The three lowest ³S levels of C⁴⁺, with the nucleus screened at κ = 0.03

Two electrons move in continuous space around a fixed nucleus of charge 6. In atomic units,
H = p₁²/2 + p₂²/2 − 6exp(−0.03r₁)/r₁ − 6exp(−0.03r₂)/r₂ + 1/r₁₂.
The ³S sector has L = 0, even parity and antisymmetry in the positions of 1 and 2. Its continuum starts at E∞, the screened 1s energy of C⁵⁺. Enclose its lowest levels E₁ ≤ E₂ ≤ E₃, relative to the binding energies Bₖ = E∞ − Eₖ, taking the bound on E₄ from a homotopy.

Bounds and the final ranges are rounded outwards (lower ends down, upper ends up), but Ritz values along the path to the nearest. Gaps, shortfalls and margins come from the printed numbers, unless stated otherwise.

The start. Dropping 1/r₁₂ leaves H(0), two electrons in −6exp(−0.03r)/r. Counting nodes in interval arithmetic gives −17.820672766 ≤ E∞ ≤ −17.820672765. Every other orbital lies above −4.4, and twice that exceeds E∞, so below E∞ one electron stays in 1s. Screening raises a level by between 0 and 0.18:
orbital | Coulomb | screened ≥ | Coulomb + 0.18
2s | −4.50000 | −4.32268 | −4.32000
3s | −2.00000 | −1.82598 | −1.82000
4s | −1.12500 | −0.95538 | −0.94500
5s | −0.72000 | −0.55586 | −0.54000
6s | −0.50000 | −0.34221 | −0.32000
7s | −0.36735 | −0.21674 | −0.18735
8s | −0.28125 | −0.13851 | −0.10125
9s | −0.22222 | −0.08779 | −0.04222
Adding E∞, the lowest ³S levels of H(0) are at least −22.1434 (1s2s), −19.6467 (1s3s), −18.7761 (1s4s), −18.3766 (1s5s), −18.1629 (1s6s), −18.0375 (1s7s), −17.9592 (1s8s) and −17.9085 (1s9s).

The homotopy. H(t) = H(0) + t/r₁₂ increases with t, so a lower bound on a level holds for all later t. Each step picks a t at which level j is still under the known bound ρ on level j + 1, and bounds level j by Temple's inequality, Eⱼ ≥ ⟨H⟩ − σ²/(ρ − ⟨H⟩), for a function of 99 terms with variance σ². It starts from H(0)'s level 6, and rounds each bound down:
t | known | ⟨H(t)⟩ | σ² | new
0.865 | E₆ ≥ −18.0375 | −18.04074 | 1.05e-5 | E₅ ≥ −18.044
1 | E₅ ≥ −18.044 | −18.17580 | 2.34e-5 | E₄ ≥ −18.176
So the index falls from 6 to 4, and that level's Ritz value at t = 1 is −18.1758.

The lowest Ritz values along the path, in the homotopy's space of 99 terms:
t | E₁ | E₂ | E₃ | E₄ | E₅
0 | −22.1433 | −19.6466 | −18.7760 | −18.3765 | −18.1629
0.25 | −21.8645 | −19.5082 | −18.6947 | −18.3234 | −18.1258
0.5 | −21.5916 | −19.3739 | −18.6162 | −18.2723 | −18.0902
0.75 | −21.3249 | −19.2438 | −18.5403 | −18.2231 | −18.0560
1 | −21.0644 | −19.1178 | −18.4673 | −18.1758 | −18.0232

Temple and Lehmann. Take the bound on E₄ as ρ = −18.176. No level lies between E₃ and ρ, so (H − E₃)(H + 18.176) ≥ 0. Any ψ with ⟨H⟩ < −18.176 and variance σ² then gives E₃ ≥ ⟨H⟩ − σ²/(−18.176 − ⟨H⟩). Temple's bound uses the third Rayleigh–Ritz function, and Lehmann's the function that maximizes the right-hand side, among
ψ = P(Ω) exp(−6r₁ − 1.2r₂) + P(Ω − 2) exp(−9r₁ − 9r₂) − (1 ↔ 2),
where each P(n) is any polynomial of degree n in r₁, r₂, r₁₂ (absent for n < 0). The table gives the Ritz upper bound, that function's variance, the two lower bounds, and the gap from Lehmann to Ritz.
Ω | terms | Ritz | σ² | Temple | Lehmann | gap/B₃ | seconds
1 | 4 | 0.14 | 180 | – | – | – | 0.04
2 | 10 | −17.59 | 48.9 | – | – | – | 0.07
3 | 21 | −18.462 | 0.142 | −18.96 | −18.477 | 0.023 | 0.2
4 | 38 | −18.4671 | 0.00906 | −18.499 | −18.4684 | 0.0020 | 0.4
5 | 63 | −18.46726 | 5.42e-4 | −18.4692 | −18.46749 | 3.6e-4 | 0.9
6 | 97 | −18.4672685 | 7.04e-5 | −18.46752 | −18.467321 | 8.1e-5 | 1
7 | 142 | −18.4672688 | 1.22e-5 | −18.467311 | −18.4672771 | 1.3e-5 | 3
8 | 199 | −18.46726884 | 1.83e-6 | −18.4672752 | −18.4672701 | 1.9e-6 | 7
Up to Ω = 2 the Ritz value exceeds −18.176, so no lower bound is given. At Ω = 3, by the unrounded values, Lehmann gives up about 0.0017 in ⟨H⟩ to cut σ² from 0.142 to 0.00459. Interval arithmetic certifies −18.4672701 ≤ E₃ ≤ −18.46726884, and the upper bound gives the scale B₃ ≈ 0.6466.

A certificate of 10 terms:
ψ = (1 − 4.89r₂ − 0.119r₁₂ + 4.96r₂² + 0.075r₁₂² − 1.4r₂³ − 0.0173r₁₂³ + 0.0813r₂⁴ + 0.00168r₂r₁₂³) exp(−6r₁ − 1.2r₂) + (1.04r₂r₁₂) exp(−9r₁ − 9r₂) − (1 ↔ 2)
has ⟨H⟩ ≈ −18.46584 and σ² ≈ 0.00153. Subtracting 0.00153/0.28984 gives E₃ ≥ −18.4712, which is 0.0061 B₃ short of the upper bound. Refitting without each term in turn, with unrounded coefficients, multiplies the shortfall by 13, 15, 4.6, 13, 2.9, 7.8, 1.9, 2.8, 1.4, 1.7.

Uncertified moments of three trial functions for E₃, where a cusp is the mean logarithmic slope of ψ at contact:
function | Ritz, Ω = 3 | Lehmann, Ω = 3 | Ritz, Ω = 8
⟨r₁⟩ = ⟨r₂⟩ | 2.587 | 2.637 | 2.441
⟨r₁₂⟩ | 4.932 | 5.031 | 4.642
⟨1/r₁₂⟩ | 0.2657 | 0.2489 | 0.2868
cusp in r₁ (Kato's value: −6) | −5.985 | −6.000 | −6.000

Level 2. The lower bound on E₃, rounded down, now serves as ρ = −18.468, with
ψ = P(Ω) exp(−6r₁ − 1.7r₂) + P(Ω − 2) exp(−9r₁ − 9r₂) − (1 ↔ 2).
Ω | terms | Ritz | σ² | Temple | Lehmann | gap/B₂ | seconds
1 | 4 | −17.8 | 66.6 | – | – | – | 0.04
2 | 10 | −19.1171 | 0.0242 | −19.155 | −19.1243 | 0.0056 | 0.05
3 | 21 | −19.11776 | 0.00141 | −19.1200 | −19.1190 | 9.6e-4 | 0.1
4 | 38 | −19.117783 | 2.20e-4 | −19.11813 | −19.11800 | 1.7e-4 | 0.2
5 | 63 | −19.117784 | 8.97e-5 | −19.11793 | −19.117828 | 3.4e-5 | 1
6 | 97 | −19.1177851 | 1.77e-5 | −19.117813 | −19.1177948 | 7.5e-6 | 2
7 | 142 | −19.11778517 | 2.82e-6 | −19.1177896 | −19.1177864 | 9.5e-7 | 4
Up to Ω = 1 the Ritz value exceeds −18.468, so no lower bound is given. At Ω = 2, by the unrounded values, Lehmann gives up about 4.3e-4 in ⟨H⟩ to cut σ² from 0.0242 to 0.00493. So −19.1177864 ≤ E₂ ≤ −19.11778517, and the upper bound gives the scale B₂ ≈ 1.297.

A certificate of 9 terms:
ψ = (1 − 4.39r₂ − 0.143r₁₂ + 2.92r₂² − 0.002r₁r₁₂ + 0.0718r₁₂² − 0.0824r₂³ − 0.00916r₁₂³) exp(−6r₁ − 1.7r₂) + (1.12r₂r₁₂) exp(−9r₁ − 9r₂) − (1 ↔ 2)
has ⟨H⟩ ≈ −19.11774 and σ² ≈ 0.00229. Subtracting 0.00229/0.64974 gives E₂ ≥ −19.1213, which is 0.0027 B₂ short of the upper bound. Refitted without each term in turn, the shortfall grows by factors of 22, 28, 4.7, 15, 1.0, 2.3, 1.2, 1.3, 1.8.

What mattered for E₂. With the space at Ω = 6 restricted in one way at a time, the unrounded bounds lie this far from the unrounded Ritz value at Ω = 7, in units of B₂:
restriction | terms | Ritz above | Lehmann below
full space | 97 | 3.5e-8 | 7.3e-6
without exp(−9r₁ − 9r₂) | 84 | 3.6e-7 | 4.9e-5
no r₁₂ in P | 34 | 3.1e-4 | 0.0023
even powers of r₁₂ in P | 58 | 2.9e-5 | 0.0014
P linear in r₁₂ | 59 | 4.1e-6 | 4.7e-4
P quadratic in r₁₂ | 76 | 1.7e-7 | 4.0e-5

Level 1. The lower bound on E₂, rounded down, now serves as ρ = −19.12, with
ψ = P(Ω) exp(−6r₁ − 3.2r₂) + P(Ω − 2) exp(−9r₁ − 9r₂) − (1 ↔ 2).
Ω | terms | Ritz | σ² | Temple | Lehmann | gap/B₁ | seconds
0 | 1 | −18.5 | 148 | – | – | – | 0.03
1 | 4 | −21.00 | 2.37 | −22.3 | −21.22 | 0.068 | 0.04
2 | 10 | −21.0627 | 0.0935 | −21.111 | −21.0670 | 0.0013 | 0.07
3 | 21 | −21.06434 | 0.00383 | −21.0664 | −21.06448 | 4.3e-5 | 0.2
4 | 38 | −21.064372 | 5.15e-5 | −21.064399 | −21.064386 | 4.3e-6 | 0.4
6 | 97 | −21.06437241 | 2.74e-6 | −21.0643739 | −21.06437306 | 2.0e-7 | 2
Up to Ω = 0 the Ritz value exceeds −19.12, so no lower bound is given. At Ω = 2, by the unrounded values, Lehmann gives up about 0.0044 in ⟨H⟩ to cut σ² from 0.0935 to 0.0166. So −21.06437306 ≤ E₁ ≤ −21.06437241, and the upper bound gives the scale B₁ ≈ 3.244.

A certificate of 8 terms:
ψ = (r₁₂ + 26r₂² − 2.7r₁r₂ − 3.8r₁² + 2.6r₁r₁₂ − 7.8r₂³ + 2.4r₁²r₂ + 3.5r₂⁴) exp(−6r₁ − 3.2r₂) − (1 ↔ 2)
has ⟨H⟩ ≈ −21.06335 and σ² ≈ 0.00608. Subtracting 0.00608/1.94335 gives E₁ ≥ −21.0665, which is 6.6e-4 B₁ short of the upper bound. Refitted without each term in turn, the shortfall grows by factors of 15, 100, 4.8, 2.6, 4.7, 4.3, 1.5, 3.0.

Where the slack in E₁ is. By quadrature, each range of the larger distance holds these shares of the Ritz function's probability and variance:
max(r₁, r₂) | probability at Ω = 4 | σ² at Ω = 2 | σ² at Ω = 4
below 0.08 | < 0.1% | 3.7% | 5.3%
0.08 to 0.3 | 0.2% | 44.3% | 22.3%
0.3 to 1 | 43.9% | 38.2% | 48.7%
1 to 3 | 55.8% | 13.6% | 22.3%
above 3 | 0.1% | 0.2% | 1.4%

What the starting level buys:
start at t = 0 | steps in t | E₄ ≥ | margin over E₃'s upper bound, in B₃
E₄ ≥ −18.3766 | none | −18.3766 | 0.14
E₅ ≥ −18.1629 | 1 | −18.1776 | 0.45
E₆ ≥ −18.0375 | 0.865, 1 | −18.176 | 0.45
E₇ ≥ −17.9592 | 0.73, 1, 1 | −18.176 | 0.45
E₈ ≥ −17.9085 | 0.62, 1, 1, 1 | −18.176 | 0.45

What follows. One unit of energy is about 27.211 eV, and the approximate values come from the lower ends. The last 2 columns show how far each lower bound falls short of the best upper one, divided by that level's scale.
k | Bₖ | ≈ Bₖ in eV | H(0) | Lehmann
1 | 3.24369964 to 3.24370030 | 88.3 | 0.33 | 2.0e-7
2 | 1.29711240 to 1.29711364 | 35.3 | 0.41 | 9.5e-7
3 | 0.64659607 to 0.64659734 | 17.6 | 0.48 | 1.9e-6
The fourth ³S level is bound by at most 0.36.